The saturation field of a Heisenberg magnet on an infinite decorated chain of four sites per cell

Site i has spin sᵢ and spin vector Sᵢ (ħ = 1). H is the sum of h over all shifts of the site numbers by multiples of 4. When −BΣᵢ Sᵢᶻ is added, the fully polarized state is a ground state exactly when B ≥ B*. Enclose B* for
  (a) h = S₁·S₂ + S₁·S₄ + S₂·S₃ + S₂·S₆ + S₂·S₇ + S₃·S₄ + S₄·S₈, with spin 1/2 on sites 1, 3 and 4; 1 on site 2
  (b) h = 4S₁·S₂ + S₁·S₄ + 4S₂·S₃ + 4S₂·S₆ + 3S₂·S₇ + 4S₃·S₄ + S₄·S₈, with all spins 3/2
  (c) h = 2S₁·S₂ + S₁·S₄ + S₂·S₃ + 2S₂·S₆ + 2S₂·S₇ + S₃·S₄ + S₄·S₈, with all spins 1/2
  (d) h = S₁·S₂ + S₁·S₄ + S₂·S₃ + S₂·S₆ + S₂·S₇ + S₃·S₄ + S₄·S₈, with all spins 1/2

Bounds are rounded outwards (lower ones down, upper ones up). Percentages come from the rounded numbers as printed.

(a) Put nᵢ = sᵢ − Sᵢᶻ ≥ 0 and let J be the couplings. Counted from the polarized state, the energy is Σ Jnᵢnⱼ + Σ (B − Σⱼ Jsⱼ)nᵢ plus the transverse exchange. With |A|² = A†A, that exchange is the cross part of W/2, where
  W = (1/4)|4S₁⁺ + S₂⁺|² + |S₁⁺ + S₄⁺|² + |S₃⁺ + S₄⁺|² + |S₄⁺ + S₈⁺|² + |S₂⁺ + S₆⁺ + S₇⁺|² + translates.
The rest of W is Σ κᵢSᵢ⁻Sᵢ⁺, and Sᵢ⁻Sᵢ⁺ = nᵢ(2sᵢ + 1 − nᵢ) ≤ 2sᵢnᵢ. Both W and Σ Jnᵢnⱼ are nonnegative and can be dropped. So no number of flips lowers the energy once B ≥ Σⱼ Jsⱼ + κᵢsᵢ at every site:
site | Σⱼ Jsⱼ | κᵢ | field
1 | 3/2 | 4 + 1 = 5 | 4
2 | 7/2 | 1/4 + 1 + 1 = 9/4 | 23/4
3 | 5/2 | 1 + 1 = 2 | 7/2
4 | 2 | 1 + 1 + 1 + 1 = 4 | 4
So B* ≤ 23/4.

One magnon, made by Σ uᵢSᵢ⁻, lowers the energy if B < Σ Jsᵢsⱼ(uᵢ − uⱼ)²/Σ sᵢuᵢ². With u = (−1, 4, 0, 0), changing sign from cell to cell,
  B* ≥ [(1/2)·5² + (1/4)·1² + 4² + 8²]/[(1/2)·1² + 4²] = 371/66 ≥ 5.6212.

Hence 5.6212 ≤ B* ≤ 5.75, a gap of 2.3% of the lower bound.

(b) Now
  W = |4S₁⁺ + S₂⁺|² + |S₁⁺ + S₄⁺|² + (1/4)|S₂⁺ + 4S₃⁺|² + |S₂⁺ + S₆⁺|² + 4|S₃⁺ + S₄⁺|² + |S₄⁺ + S₈⁺|² + 3|S₂⁺ + S₆⁺ + S₇⁺|² + translates.
It is enough that B reach these fields:
site | Σⱼ Jsⱼ | κᵢ | field
1 | 15/2 | 16 + 1 = 17 | 33
2 | 57/2 | 1 + 1/4 + 1 + 1 + 3 + 3 = 37/4 | 339/8
3 | 33/2 | 4 + 4 + 3 = 11 | 33
4 | 21/2 | 1 + 4 + 1 + 1 = 7 | 21
So B* ≤ 339/8.

With u = (−1, 6, 0, 0), changing sign from cell to cell,
  B* ≥ [9·7² + (9/4)·1² + (63/4)·6² + 9·12²]/[(3/2)·1² + (3/2)·6²] = 3075/74 ≥ 41.5540.

Hence 41.5540 ≤ B* ≤ 42.375, a gap of 2.0% of the lower bound.

(c) Now
  W = (1/2)|4S₁⁺ + S₂⁺|² + |S₁⁺ + S₄⁺|² + |S₂⁺ + S₆⁺|² + (1/4)|S₂⁺ + 4S₇⁺|² + |S₃⁺ + S₄⁺|² + |S₄⁺ + S₈⁺|² + |S₂⁺ + S₆⁺ + S₇⁺|² + translates.
It is enough that B reach these fields:
site | Σⱼ Jsⱼ | κᵢ | field
1 | 3/2 | 8 + 1 = 9 | 6
2 | 9/2 | 1/2 + 1 + 1 + 1/4 + 1 + 1 = 19/4 | 55/8
3 | 2 | 4 + 1 + 1 = 6 | 5
4 | 2 | 1 + 1 + 1 + 1 = 4 | 4
So B* ≤ 55/8.

With u = (−1, 6, 1, 0), changing sign from cell to cell,
  B* ≥ [7² + (1/2)·1² + (1/4)·5² + (1/2)·12²]/[1² + (1/2)·6²] = 511/76 ≥ 6.7236.

Hence 6.7236 ≤ B* ≤ 6.875, a gap of 2.3% of the lower bound.

(d) Now
  W = (1/4)|4S₁⁺ + S₂⁺|² + (1/2)|S₁⁺ + S₄⁺|² + (1/12)|3S₁⁺ + 2S₄⁺|² + (1/4)|2S₃⁺ + S₄⁺|² + (1/6)|3S₃⁺ + S₄⁺|² + |S₄⁺ + S₈⁺|² + |S₂⁺ + S₆⁺ + S₇⁺|² + translates.
It is enough that B reach these fields:
site | Σⱼ Jsⱼ | κᵢ | field
1 | 1 | 4 + 1/2 + 3/4 = 21/4 | 29/8
2 | 5/2 | 1/4 + 1 + 1 = 9/4 | 29/8
3 | 3/2 | 1 + 3/2 + 1 = 7/2 | 13/4
4 | 2 | 1/2 + 1/3 + 1/4 + 1/6 + 1 + 1 = 13/4 | 29/8
So B* ≤ 29/8.

With u = (−1, 4, 0, 1), changing sign from cell to cell,
  B* ≥ [(1/4)·5² + (1/2)·2² + (1/2)·4² + (1/4)·8² + (1/4)·1²]/[1² + (1/2)·4²] = 65/18 ≥ 3.6111.

Hence 3.6111 ≤ B* ≤ 3.625, a gap of 0.38% of the lower bound.